Temple and Schur bounds for Fe₄ as an open chain of 4

All 4 sites are Fe³⁺ (s = 5/2). H = Σ J Sᵢ·Sⱼ over 3 bonds (model values, cm⁻¹):
J = 40 on 1–2, 2–3
J = 35 on 3–4
Bound E(S), the lowest energy of total spin S, and find the ground state's spin.

Bounds are rounded outwards (lower ones down, upper ones up), and the squared elements w and the terms of Schur's sum are rounded up. Errors and differences come from the printed numbers.

With S(…) summing spins, H is H₀ = 40 S(1,3)·S₂ plus V = 35 S₃·S₄. If S(1,3) and S(1,2,3) have spins a and b, H₀ has Kambe's levels ε = −20 a(a+1) + 20 b(b+1) − 175. Also 35 S₃·S₄ ≥ −35×(5/2)×(5/2 + 1) = −306.25.

By Weyl, a sector's nth level is at least its nth ε − 306.25; ρ is this bound for n = 2. Its first Kambe state has ⟨H⟩ = η ≥ E, where each bond of V adds J × projection factors × the dot product of the groups it joins. V's squared elements w to other states follow from 6j symbols, and only nonzero ones are listed. Temple gives E ≥ η − Σw/(ρ − η) if η < ρ. The Schur complement gives E ≥ L if L < ρ and Σ w/(ε − 306.25 − L) ≤ η − L.

S = 0, 6 multiplets: (a, b) = (5, 5/2) at ε = −600, (4, 5/2) at −400, (3, 5/2) at −240, (2, 5/2) at −120, …
  η = −600 + 35×(6/7)×(−35/4) = −862.5, and ρ = −706.25.
  To (4, 5/2) at −400: w = 35²×275/144 < 2340
  Temple: E ≥ −862.5 − 2340/156.25 ≥ −877.48.
  Schur: L = −876.27 works, as 2340/170.02 ≤ 13.764 ≤ 13.77.

S = 1, 15 multiplets: (a, b) = (5, 5/2) at ε = −600, (4, 3/2) at −500, (5, 7/2) at −460, (4, 5/2) at −400, …
  η = −600 + 35×(6/7)×(−31/4) = −832.5, and ρ = −806.25.
  To (4, 3/2) at −500: w = 35²×77/54 < 1746.8
  To (5, 7/2) at −460: w = 35²×75/98 = 937.5
  To (4, 5/2) at −400: w = 35²×10571/7056 < 1835.3
  To (4, 7/2) at −260: w = 35²×25/2646 < 11.575
  Temple: E ≥ −832.5 − 4531.175/26.25 ≥ −1005.12, worse than Weyl's −906.25.
  Schur: L = −876.63 works, as 1746.8/70.38 + 937.5/110.38 + 1835.3/170.38 + 11.575/310.38 ≤ 24.8196 + 8.4934 + 10.7719 + 0.0373 = 44.1222 ≤ 44.13.

S = 2, 21 multiplets: (a, b) = (5, 5/2) at ε = −600, (4, 3/2) at −500, (5, 7/2) at −460, (3, 1/2) at −400, …
  η = −600 + 35×(6/7)×(−23/4) = −772.5, and ρ = −806.25.
  To (4, 3/2) at −500: w = 35²×11/3 < 4491.7
  To (5, 7/2) at −460: w = 35²×405/196 < 2531.3
  To (4, 5/2) at −400: w = 35²×5819/7056 < 1010.3
  To (4, 7/2) at −260: w = 35²×5/196 = 31.25
  Temple fails, as η ≥ ρ.
  Schur: L = −871.55 works, as 4491.7/65.3 + 2531.3/105.3 + 1010.3/165.3 + 31.25/305.3 ≤ 68.7857 + 24.039 + 6.112 + 0.1024 = 99.0391 ≤ 99.05.

S = 3, 24 multiplets: (a, b) = (5, 5/2) at ε = −600, (4, 3/2) at −500, (5, 7/2) at −460, (3, 1/2) at −400, …
  η = −600 + 35×(6/7)×(−11/4) = −682.5, and ρ = −806.25.
  To (4, 3/2) at −500: w = 35²×11/2 = 6737.5
  To (5, 7/2) at −460: w = 35²×675/196 < 4219
  To (4, 5/2) at −400: w = 35²×1331/7056 < 231.1
  To (4, 7/2) at −260: w = 35²×25/588 < 52.09
  Temple fails, as η ≥ ρ.
  Schur: L = −858.6 works, as 6737.5/52.35 + 4219/92.35 + 231.1/152.35 + 52.09/292.35 ≤ 128.702 + 45.685 + 1.517 + 0.179 = 176.083 ≤ 176.1.

Diagonalization certifies −870.8424 ≤ E(0) ≤ −870.8423. Errors from that upper end, relative to η − E ≈ −862.5 + 870.8423 = 8.3423, with Schur and Ritz keeping the lowest Kambe states exactly:
  Weyl: ≥ −906.25 (424%)
  Temple: ≥ −877.48 (80%)
  1 state: ≥ −876.27 (65%), ≤ −862.5 (100%)
  2 states: ≥ −871.10 (3.1%), ≤ −870.41 (5.2%)
  3 states: ≥ −870.8523 (0.12%), ≤ −870.824 (0.22%)
  5 states: ≥ −870.8425 (<0.01%), ≤ −870.8423 (<0.01%)
Second-order perturbation theory, −862.5 − 2340/200 ≈ −874.20, is too low by 40% of η − E.

For other spins Weyl gives E(4) ≥ −906.25 from (5, 5/2), E(5) ≥ −906.25 from (5, 5/2), E(6) ≥ −766.25 from (5, 7/2), and no less for the rest. Schur improves that to E(4) ≥ −837.22 and E(5) ≥ −778.34. That leaves S = 0, 1 and 2 open. With every sector diagonalized, E(0) ≤ −870.8423 and any other spin has E ≥ −853.248, so 0 is lowest, by at least 17.5943 cm⁻¹.